Entropy of a five-state model with exclusions on the square lattice

Each site of the infinite square lattice is in one of the states a, b, c, d, e. Nearest neighbours must form one of the pairs aa, ab, ac, ad, bc, be, de, in either order. All allowed configurations have weight 1. Bound κ = lim Z^(1/N), where Z sums these weights on a rectangle of N sites with free boundaries. The entropy per site is ln κ.

Bounds are rounded outwards (lower ones down, upper ones up), and the gaps between them come from the printed numbers.

Let λₙ and μₙ be the growth factors of Z per row on an open strip and on a cylinder, with rows of n sites. Building Z column by column instead uses a matrix S that is symmetric, because the weights are mirror symmetric. Rayleigh's principle for S, with half of a strip as trial vector, gives κ^(n−m) ≥ λₙ/λₘ for odd m < n, and tr Sⁿ gives κⁿ ≤ μₙ for even n (Calkin–Wilf).

Each growth factor is the top eigenvalue of a transfer matrix T. Rows equivalent under spatial symmetry form one class. Entry (i, j) sums the weights of all rows of class j that can follow one of class i. Rows that are forbidden, or that nothing can follow, are left out.

Strip of 1, on a, b, c, d, e: T = [1 1 1 1 0; 1 0 1 0 1; 1 1 0 0 0; 1 0 0 0 1; 0 1 0 1 0] has the characteristic factor x⁴ − 2x³ − 4x² + 5x − 1, so λ₁ ≈ 2.8329.
Strip of 2, on aa, ab, ac, ad, bc, be, de: T = [1 2 2 2 2 0 0; 1 1 2 1 1 1 1; 1 2 1 1 1 0 0; 1 1 1 1 0 1 1; 1 1 1 0 1 1 0; 0 1 0 1 1 1 1; 0 1 0 1 0 1 1] maps (34, 28, 24, 21, 19, 15, 12) to (218, 177, 154, 134, 120, 95, 76), so 120/19 ≤ λ₂ ≤ 154/24. Numerically, λ₂ ≈ 6.3654. Closing it changes nothing, so μ₂ = λ₂.
Cylinder of 3, on aaa, aab, aac, aad, abc: T = [1 3 3 3 6; 1 2 3 2 4; 1 3 2 2 4; 1 2 2 2 2; 1 2 2 1 3] has the characteristic factor x² − 11x + 1, so μ₃ = (11 + 3√13)/2 ≈ 10.908.

Each eigenvalue lies between a Rayleigh quotient and the largest ratio (Tv)ᵢ/vᵢ of a positive vector (Collatz–Wielandt), and what follows uses those enclosures unrounded, or the exact values. The table takes the best m, and gives the least gap so far in ln κ over the entropy, Δ ≈ 0.830 per site. The time at n = 5 includes finding μ₅.
n | m | κ ≥ | κ ≤ | gap/Δ | time
2 | 1 | 2.2469 | 2.5230 | 14% | <0.01 s
3 | 1 | 2.2658 | – | 13% | <0.01 s
4 | 3 | 2.2890 | 2.3224 | 1.7% | 0.02 s
5 | 3 | 2.2901 | – | 1.7% | 0.07 s
6 | 5 | 2.2920 | 2.2999 | 0.41% | 0.6 s
7 | 5 | 2.2922 | – | 0.40% | 0.8 s
8 | 7 | 2.2925 | 2.2950 | 0.13% | 22 s

Parity matters here: μ₃^(1/3) = 2.218 is below κ. The trial vector may also weight the states a, b, c, d, e along each side of the strip: (9, 7, 7, 6, 5) lifts √(λ₃/λ₁) from 2.2658 to 2.2909, and (6, 5, 5, 4, 4) lifts √(λ₅/λ₃) from 2.2901 to 2.2925.

Altogether 0.8296 ≤ ln κ ≤ 0.8308. With activities exp(∓0.1) for state a, μ₈ gives κ ≤ 2.1766 and κ ≤ 2.4284. By convexity, with κ ≥ 2.2925, its share ρ of the sites obeys 0.518 ≤ ρ ≤ 0.576.